An entropy bound for a polygonal well

(a) A particle in the plane has H = −∇² + N² (ħ²/2m = 1), where N = max[|−3x − y|, |x − 3y|, |3x|]. Enclose its lowest energy E₀.
(b) As in (a), with N = max[|x − 3y|, |4x|, |3x + y|].

Bounds are rounded outwards (lower ones down, upper ones up). Percentage gaps come from the rounded numbers as printed.

(a) Cut the polygon N ≤ 1 into triangles from the origin, which come in opposite pairs. Half of the polygon's sides are
  −3x − y = 1 from (−1/3, 0) to (−1/5, −2/5): area 1/15, |∇N|² = 10
  x − 3y = 1 from (−1/5, −2/5) to (1/3, −2/9): area 4/45, |∇N|² = 10
  3x = 1 from (1/3, −2/9) to (1/3, 0): area 1/27, |∇N|² = 9
So its area is A = 2(1/15 + 4/45 + 1/27) = 52/135, and |∇N|² has the mean μ = 2(2/3 + 8/9 + 1/3)/(52/135) = 255/26.

The logarithmic Sobolev inequality and Gibbs's principle give βE₀ ≥ 2 + ln(πβ/Z) for every β > 0, where Z = ∫exp(−βN²) = A/β. The best β makes the right side 2. The logarithmic Sobolev bound is E₀ ≥ 2√(π/A) = 2√(135π/52) = 3√195·√π/13 > 5.71.

A maximum exceeds an average, so N² ≥ (1/2)(−3x − y)² + (1/2)(x − 3y)² = 5x² + 5y². With that oscillator's matrix M, E₀ ≥ √(tr M + 2√det M) = √(10 + 2√25) = 2√5 > 4.47, which is worse.

The state exp(−aN²/2) has the energy μa + 1/a. The best width of the trial state gives E₀ ≤ 2√μ = 2√(255/26) = √6630/13 < 6.27.

So 5.71 ≤ E₀ ≤ 6.27, a gap of 8.9% of the upper bound. A grid gives about 5.78 (uncertified).

(b) Half of the polygon's sides are
  x − 3y = 1 from (−1/5, −2/5) to (1/4, −1/4): area 3/40, |∇N|² = 10
  4x = 1 from (1/4, −1/4) to (1/4, 1/4): area 1/16, |∇N|² = 16
  3x + y = 1 from (1/4, 1/4) to (1/5, 2/5): area 1/40, |∇N|² = 10
So its area is A = 2(3/40 + 1/16 + 1/40) = 13/40, and |∇N|² has the mean μ = 2(3/4 + 1 + 1/4)/(13/40) = 160/13.

The logarithmic Sobolev bound is E₀ ≥ 2√(π/A) = 2√(40π/13) = 4√130·√π/13 > 6.21.

A maximum exceeds an average, so N² ≥ (1/3)(x − 3y)² + (2/3)(4x)² = 11x² − 2xy + 3y². With that oscillator's matrix M, E₀ ≥ √(tr M + 2√det M) = √(14 + 2√32) = √(14 + 8√2) > 5.03, which is worse.

The best width of the trial state gives E₀ ≤ 2√μ = 2√(160/13) = 8√130/13 < 7.02.

So 6.21 ≤ E₀ ≤ 7.02, a gap of 12% of the upper bound. A grid gives about 6.40 (uncertified).